Lehmann's bounds on three ¹Σ⁺ levels of LiH₃⁴⁺ (line, R = 1.5 bohr)

Two electrons move in the continuum around fixed nuclei: H(1), Li, H(2) and H(3) lie on a line in that order, with spacing R, where R = 1.5. In atomic units Ĥ = h₁ + h₂ + 1/r₁₂, with h = −∇²/2 − 1/r_H(1) − 3/r_Li − 1/r_H(2) − 1/r_H(3). Energies omit the nuclear repulsion, 1/1.5 + 2·3/1.5 + 1/3 + 3/3 + 1/4.5 ≈ 6.222. The point group is C∞v, of whose rotations about the z axis only multiples of 45° are used to sort the states. In the sector ¹Σ⁺ (totally symmetric), the levels are E₀ ≤ E₁ ≤ …, with each multiplet counted once. Enclose the lowest few together.

Energy bounds are rounded outwards (lower ones and ρ down, upper ones up), and certified gaps are rounded up. Heights above E₀ and their percentages come from the printed bounds.

The states of h below −1.12 are counted by the eigenvalues above 1 of its Birman–Schwinger kernel. Expanding that in 1540 Sturmians, with a bound on the rest, shows that eigenvalue number 19 is at most 0.965, so there are only 18: 8×σ + 4×π + δ. Gaussian orbitals |i⟩ approximate those, and 3×π + 6×σ + δ more allow for correlation. Bounds on their residuals prove h ≥ Σ eᵢ|i⟩⟨i| − 1.12(1 − P), where P projects on all 32. These are the main ones used below, with their radius about the centre of charge, their mean inverse distance from each kind of centre (which shows where they sit) and their e:

orbital | √⟨r²⟩ | ⟨1/r_H(1)⟩ | ⟨1/r_Li⟩ | ⟨1/r_H(2)⟩ | ⟨1/r_H(3)⟩ | e
1σ | 0.760 | 0.67 | 3.00 | 0.67 | 0.33 | −6.171
2σ | 1.44 | 0.50 | 0.78 | 1.28 | 0.58 | −3.189
3σ | 2.00 | 1.15 | 0.86 | 0.50 | 0.34 | −2.750
4σ | 2.3 | 0.32 | 0.60 | 0.65 | 0.99 | −2.126
5σ | 2.4 | 0.56 | 0.52 | 0.63 | 0.42 | −1.796
6σ | 3.4 | 0.54 | 0.50 | 0.33 | 0.26 | −1.391
7σ | 3.1 | 0.38 | 0.40 | 0.41 | 0.46 | −1.294

Without repulsion a configuration has its bare energy, the sum of its e. A state with an electron outside P is only known to lie above −6.171 − 1.12 = −7.291, a ceiling on every bound from these orbitals. Bazley's projection restores part of the repulsion: by Cauchy–Schwarz, 1/r₁₂ is at least the operator that is (Q r₁₂ Q)⁻¹ on a set Q of configurations and 0 elsewhere, so that replacement lowers every level.

Alone in Q, a configuration is lifted by 1/⟨r₁₂⟩, which is less than its true ⟨1/r₁₂⟩, while the others stay at their bare energies. The lowest few are:

sector | configuration | bare | ⟨r₁₂⟩ | bare + 1/⟨r₁₂⟩ | ⟨1/r₁₂⟩
¹Σ⁺ | (1σ)² | −6.171 − 6.171 = −12.342 | 0.7314 | −10.97 | 1.87
¹Σ⁺ | 1σ 2σ | −6.171 − 3.189 = −9.360 | 1.603 | −8.74 | 0.807
¹Σ⁺ | 1σ 3σ | −6.171 − 2.750 = −8.921 | 1.695 | −8.33 | 0.821
¹Σ⁺ | 1σ 4σ | −6.171 − 2.126 = −8.297 | 2.522 | −7.90 | 0.571
¹Σ⁺ | 1σ 5σ | −6.171 − 1.796 = −7.967 | 2.350 | −7.54 | 0.528
¹Σ⁺ | 1σ 6σ | −6.171 − 1.391 = −7.562 | 2.988 | −7.23 | 0.492
¹Σ⁺ | 1σ 7σ | −6.171 − 1.294 = −7.465 | 3.105 | −7.14 | 0.393

That projection supplies a ρ ≤ Eₙ. Take the lowest n Ritz functions ψ of K correlated Gaussians, with upper bounds λ and residuals r = (Ĥ − λ)ψ. If their matrix of (Ĥ − x)(Ĥ − ρ) has k negative eigenvalues, then at least k levels lie between x and ρ, so Eₙ₋ₖ > x. That is Lehmann's bound. Even with half its kinetic energy, h is certified to stay above −11.9. So with T the electrons' kinetic energy and any s > 0, Ĥ + c ≥ (T + s)/2 for c = 23.8 + s/2. Dividing the product by Ĥ + c gives a weighted bound, in which (ρ + c)μ takes the place of ‖r‖² when x is near λ, for a certified μ ≥ 2⟨r|(T + s)⁻¹|r⟩. For comparison, "one by one" estimates the gap from applying that to single functions from the top down, each taking as its ρ the better of the result for the level above and Bazley's bound on it.

¹Σ⁺ has 14·15/2 (σ⊗σ) + 7·8/2 (π⊗π) + 2·3/2 (δ⊗δ) = 136 configurations. With Q made from the lowest orbitals:

orbitals | size of Q | E₀ ≥ | E₁ ≥ | E₂ ≥ | E₃ ≥
1 | 1 | −10.975 | −9.360 | −8.921 | −8.297
2 | 3 | −10.967 | −8.921 | −8.727 | −8.297
3 | 6 | −10.934 | −8.728 | −8.297 | −8.284
5 | 7 | −10.930 | −8.728 | −8.297 | −8.282
7 | 16 | −10.913 | −8.702 | −8.281 | −7.845
12 | 25 | −10.907 | −8.699 | −8.256 | −7.844
18 | 47 | −10.895 | −8.693 | −8.255 | −7.822
26 | 79 | −10.861 | −8.674 | −8.237 | −7.813
32 | 136 | −10.761 | −8.659 | −8.196 | −7.774

Take n = 3, ρ = −7.774, s = 5 and c = 26.3. In brackets is each Ritz value's gap to its weighted lower bound, with both rounded outwards:

K | λ₀ | λ₁ | λ₂ | seconds
12 | −10.574 (3.036) | −8.544 (2.799) | −8.062 (3.104) | 0.8
24 | −10.615 (0.160) | −8.614 (1.865) | −8.136 (1.381) | 1.5
48 | −10.624 (0.044) | −8.637 (0.181) | −8.161 (0.536) | 3.8
96 | −10.6268 (0.0047) | −8.640 (0.032) | −8.166 (0.076) | 11
192 | −10.62705 (0.00048) | −8.6410 (0.0032) | −8.1672 (0.0090) | 38
384 | −10.627080 (0.000062) | −8.64110 (0.00037) | −8.16727 (0.00100) | 150

At K = 384, the certified gaps compare with the estimates from the matrix's diagonal alone:

level | ‖r‖²/(ρ − λ) | unweighted gap | μ(ρ + c)/(ρ − λ) | weighted gap | one by one
E₀ | 0.564/2.853080 ≈ 0.20 | 0.21 | 9.39×10⁻⁶·18.526/2.853080 ≈ 6.1×10⁻⁵ | 0.000062 | 8.4×10⁻⁵
E₁ | 0.506/0.86710 ≈ 0.58 | 0.92 | 1.72×10⁻⁵·18.526/0.86710 ≈ 0.00037 | 0.00037 | 0.00066
E₂ | 0.545/0.39327 ≈ 1.4 | 1.1 | 2.11×10⁻⁵·18.526/0.39327 ≈ 0.00099 | 0.00100 | 0.00099

level | leading configurations (uncertified) | best enclosure | height above E₀
E₀ | (1σ)² 96% | [−10.627142, −10.627080] | —
E₁ | 1σ 2σ 92%, 1σ 4σ 5% | [−8.64147, −8.64110] | [1.985610, 1.986042] (±0.011%)
E₂ | 1σ 3σ 89% | [−8.16827, −8.16727] | [2.458810, 2.459872] (±0.022%)